A ladder of bounds on the lowest ¹Σ⁺, ³Σ⁺ and ³Π levels of Be₂H⁷⁺ (line with spacings R and 3R/2, R = 0.8 bohr)

Two electrons move in the continuum around fixed nuclei: Be(1), H and Be(2) lie on a line in that order, with spacings R and 3R/2, where R = 0.8. In atomic units Ĥ = h₁ + h₂ + 1/r₁₂, with h = −∇²/2 − 4/r_Be(1) − 1/r_H − 4/r_Be(2). Energies omit the nuclear repulsion, 4/0.8 + 4/1.2 + 16/2 ≈ 16.333. The point group is C∞v, of whose rotations about the z axis only multiples of 45° are used to sort the states. In each of the sectors ¹Σ⁺ (totally symmetric), ³Σ⁺ and ³Π (transforming like x), the levels are E₀ ≤ E₁ ≤ …, with each multiplet counted once. Enclose E₀.

Bounds are rounded outwards (lower ones and ρ down, upper ones up). Percentage gaps come from the printed numbers.

The simplest bound unites the centres. With the hydrogen-like g_A = −∇²/2 − 9/r_A, h = (4/9)g_Be(1) + (1/9)g_H + (4/9)g_Be(2), so dropping the repulsion and filling each g's shells gives at least −81 for singlets (1s²) and −50.625 for triplets (1s 2s). The states of h below −2.65 are counted by the eigenvalues above 1 of its Birman–Schwinger kernel. Expanding that in 1518 Sturmians, with a bound on the rest, shows that eigenvalue number 18 is at most 0.953, so there are only 17: 7×σ + 4×π + δ. Gaussian orbitals |i⟩ approximate those, and 5×σ + 3×π + δ more allow for correlation. Bounds on their residuals prove h ≥ Σ eᵢ|i⟩⟨i| − 2.65(1 − P), where P projects on all 30. These are the main ones used below, with their radius about the centre of charge, their mean inverse distance from each kind of centre (which shows where they sit) and their e:

orbital | √⟨r²⟩ | ⟨1/r_Be(1)⟩ | ⟨1/r_H⟩ | ⟨1/r_Be(2)⟩ | e
1σ | 1.02 | 3.90 | 1.33 | 0.55 | −11.317
2σ | 1.08 | 0.56 | 0.86 | 3.93 | −10.860
3σ | 0.851 | 1.22 | 1.88 | 1.02 | −6.430
1π | 1.25 | 0.90 | 0.99 | 0.75 | −5.089
4σ | 1.8 | 0.94 | 0.79 | 0.56 | −4.272
2π | 1.5 | 0.80 | 0.77 | 0.90 | −4.269

¹Σ⁺ has 12·13/2 (σ⊗σ) + 7·8/2 (π⊗π) + 2·3/2 (δ⊗δ) = 109 configurations. ³Σ⁺ has 12·11/2 (σ⊗σ) + 7·6/2 (π⊗π) + 2·1/2 (δ⊗δ) = 88 configurations. ³Π has 12·7 (σ⊗π) + 7·2 (π⊗δ) = 98 configurations. Without repulsion a configuration has its bare energy, the sum of its e. A state with an electron outside P is only known to lie above −11.317 − 2.65 = −13.967, a ceiling on every bound from these orbitals. Bazley's projection restores part of the repulsion: by Cauchy–Schwarz, 1/r₁₂ is at least the operator that is (Q r₁₂ Q)⁻¹ on a set Q of configurations and 0 elsewhere, so that replacement lowers every level.

Alone in Q, a configuration is lifted by 1/⟨r₁₂⟩, which is less than its true ⟨1/r₁₂⟩, while the others stay at their bare energies. The lowest few are:

sector | configuration | bare | ⟨r₁₂⟩ | bare + 1/⟨r₁₂⟩ | ⟨1/r₁₂⟩
¹Σ⁺ | (1σ)² | −11.317 − 11.317 = −22.634 | 0.5888 | −20.94 | 2.42
¹Σ⁺ | 1σ 2σ | −11.317 − 10.860 = −22.177 | 1.908 | −21.65 | 0.626
¹Σ⁺ | (2σ)² | −10.860 − 10.860 = −21.720 | 0.5923 | −20.03 | 2.43
¹Σ⁺ | 1σ 3σ | −11.317 − 6.430 = −17.747 | 1.129 | −16.86 | 1.24
³Σ⁺ | 1σ 2σ | −11.317 − 10.860 = −22.177 | 1.981 | −21.67 | 0.525
³Σ⁺ | 1σ 3σ | −11.317 − 6.430 = −17.747 | 1.218 | −16.93 | 0.963
³Σ⁺ | 2σ 3σ | −10.860 − 6.430 = −17.290 | 1.363 | −16.56 | 0.855
³Σ⁺ | 1σ 4σ | −11.317 − 4.272 = −15.589 | 1.570 | −14.95 | 0.790
³Π | 1σ 1π | −11.317 − 5.089 = −16.406 | 1.443 | −15.71 | 0.839
³Π | 2σ 1π | −10.860 − 5.089 = −15.949 | 1.644 | −15.34 | 0.720
³Π | 1σ 2π | −11.317 − 4.269 = −15.586 | 1.749 | −15.01 | 0.731
³Π | 2σ 2π | −10.860 − 4.269 = −15.129 | 1.604 | −14.51 | 0.810

With Q made of all configurations of the lowest orbitals (31 s in all), each sector's first two levels are bounded as follows:

orbitals | size of Q in ¹Σ⁺ | E₀ ≥ | E₁ ≥ | size of Q in ³Σ⁺ | E₀ ≥ | E₁ ≥ | size of Q in ³Π | E₀ ≥ | E₁ ≥
1 | 1 | −22.177 | −21.720 | 0 | −22.177 | −17.747 | 0 | −16.406 | −15.949
2 | 3 | −21.681 | −20.813 | 1 | −21.673 | −17.747 | 0 | −16.406 | −15.949
3 | 6 | −21.674 | −20.769 | 3 | −21.664 | −16.921 | 0 | −16.406 | −15.949
5 | 7 | −21.674 | −20.767 | 3 | −21.664 | −16.921 | 3 | −15.713 | −15.586
8 | 13 | −21.671 | −20.743 | 7 | −21.662 | −16.911 | 8 | −15.698 | −15.329
12 | 25 | −21.669 | −20.713 | 16 | −21.660 | −16.878 | 14 | −15.696 | −15.325
17 | 39 | −21.669 | −20.704 | 27 | −21.659 | −16.872 | 32 | −15.683 | −15.315
23 | 63 | −21.665 | −20.670 | 47 | −21.656 | −16.856 | 55 | −15.676 | −15.309
30 | 109 | −21.663 | −20.513 | 88 | −21.655 | −16.831 | 98 | −15.661 | −15.300

For a normalized ψ of K symmetrized correlated Gaussians, λ = ⟨Ĥ⟩ is an upper bound and r = (Ĥ − λ)ψ is the residual. If λ < ρ ≤ E₁, then (Ĥ − E₀)(Ĥ − ρ) ≥ 0, which gives Temple's E₀ ≥ λ − ‖r‖²/(ρ − λ). Even with half its kinetic energy, h is certified to stay above −23. So with T the electrons' kinetic energy and any s > 0, Ĥ + c ≥ (T + s)/2 for c = 46 + s/2. Dividing the product by Ĥ + c discounts the residual's short wavelengths, and gives the weighted bound E₀ ≥ λ − μ(ρ + c)/(ρ − λ) for a certified μ ≥ 2⟨r|(T + s)⁻¹|r⟩. Both norms are rounded up far enough to cover the rounding of λ.

¹Σ⁺ has ρ = −20.513, s = 10 and c = 51:

K | λ | ‖r‖² | μ | Temple's bound | weighted bound | seconds
4 | −21.291 | 127 | 0.683 | −184.6 | −48.056 | 0.2
8 | −21.584 | 71.2 | 0.124 | −88.1 | −25.114 | 0.5
16 | −21.642 | 35.3 | 0.0261 | −53.0 | −22.347 | 1.1
32 | −21.6541 | 22.9 | 0.00561 | −41.8 | −21.8040 | 2.4
64 | −21.6562 | 9.44 | 0.000672 | −29.92 | −21.6742 | 5.1
128 | −21.65652 | 3.29 | 4.62×10⁻⁵ | −24.54 | −21.65776 | 15
256 | −21.656538 | 1.30 | 4.67×10⁻⁶ | −22.80 | −21.656663 | 55

In the last row ρ − λ = 1.143538, so the weighted bound subtracts 4.67×10⁻⁶·30.487/1.143538 ≤ 0.000125.

³Σ⁺ has ρ = −16.831, s = 10 and c = 51:

K | λ | ‖r‖² | μ | Temple's bound | weighted bound | seconds
4 | −21.291 | 127 | 0.681 | −49.8 | −26.509 | 0.2
8 | −21.582 | 71.0 | 0.122 | −36.6 | −22.460 | 0.4
16 | −21.638 | 39.1 | 0.0212 | −29.78 | −21.789 | 1.1
32 | −21.6479 | 17.5 | 0.00299 | −25.29 | −21.6692 | 2.2
64 | −21.64909 | 7.06 | 0.000304 | −23.12 | −21.65125 | 5.6
128 | −21.649201 | 2.28 | 2.08×10⁻⁵ | −22.123 | −21.649349 | 16
256 | −21.6492079 | 1.17 | 2.95×10⁻⁶ | −21.893 | −21.6492289 | 55

In the last row ρ − λ = 4.8182079, so the weighted bound subtracts 2.95×10⁻⁶·34.169/4.8182079 ≤ 0.0000210.

³Π has ρ = −15.3, s = 10 and c = 51 (its Gaussians also reach ³Φ, which Bazley's bound puts above −13.967):

K | λ | ‖r‖² | μ | Temple's bound | weighted bound | seconds
4 | −15.131 | 52.9 | 0.209 | no bound | no bound | 0.3
8 | −15.242 | 39.6 | 0.0934 | no bound | no bound | 0.7
16 | −15.630 | 26.0 | 0.0334 | −94.5 | −19.244 | 1.9
32 | −15.647 | 13.0 | 0.00765 | −53.2 | −16.435 | 4.0
64 | −15.650 | 7.01 | 0.00158 | −35.7 | −15.812 | 8.9
128 | −15.6511 | 2.54 | 0.000278 | −22.89 | −15.6794 | 26
256 | −15.65124 | 1.38 | 6.87×10⁻⁵ | −19.59 | −15.65823 | 83

In the last row ρ − λ = 0.35124, so the weighted bound subtracts 6.87×10⁻⁵·35.7/0.35124 ≤ 0.00699.

Here are the lower bounds together. In brackets is each one's gap to the best upper bound, relative to the ionization energy (the ion's ground energy, from a separate trial function, less this level's upper bound: −11.314 + 21.656 = 10.342 for ¹Σ⁺, −11.314 + 21.649 = 10.335 for ³Σ⁺, −11.314 + 15.651 = 4.337 for ³Π).

method | ¹Σ⁺ | ³Σ⁺ | ³Π
united centres | −81 (574%) | −50.625 (280%) | −50.625 (806%)
bare | −22.634 (9.5%) | −22.177 (5.1%) | −16.406 (17%)
Bazley, one configuration | −22.177 (5.0%) | −21.673 (0.23%) | −15.949 (6.9%)
Bazley, 30 orbitals | −21.663 (0.062%) | −21.655 (0.056%) | −15.661 (0.23%)
Temple | −22.80 (11%) | −21.893 (2.4%) | −19.59 (91%)
weighted | −21.656663 (0.0012%) | −21.6492289 (0.00020%) | −15.65823 (0.16%)
E₀ ∈ | [−21.656663, −21.656538] | [−21.6492289, −21.6492079] | [−15.65823, −15.65124]

³Σ⁺ − ¹Σ⁺ is in [0.0073091, 0.0074551], and the first row whose bound on ³Σ⁺ proves that order is "Bazley, 30 orbitals". ³Π − ¹Σ⁺ is in [5.998308, 6.005423], and the first row whose bound on ³Π proves that order is "bare". Adding at least 16.333 for the centres puts ¹Σ⁺ above −5.324, at least 10.676 above separated ground-state Be³⁺ + Be³⁺ + H⁺ (−8 − 8 = −16). Adding at least 16.333 for the centres puts ³Σ⁺ above −5.317, at least 10.683 above separated ground-state Be³⁺ + Be³⁺ + H⁺. The lowest triplet is ³Σ⁺, as the same methods give ³Π ≥ −15.65823, ³Δ ≥ −13.969 and at least −13.967 in every other sector. The last trial functions have these means, which are not bounds (Σ runs over the electrons, and equivalent centres are averaged):

state | kinetic energy | r₁₂ | 1/r₁₂ | Σ1/r_Be(1) | Σ1/r_H | Σ1/r_Be(2)
¹Σ⁺ | 15.773 | 1.98 | 0.528 | 4.471 | 2.188 | 4.471
³Σ⁺ | 15.862 | 1.99 | 0.521 | 4.473 | 2.179 | 4.490
³Π | 10.062 | 1.74 | 0.674 | 4.572 | 2.223 | 1.469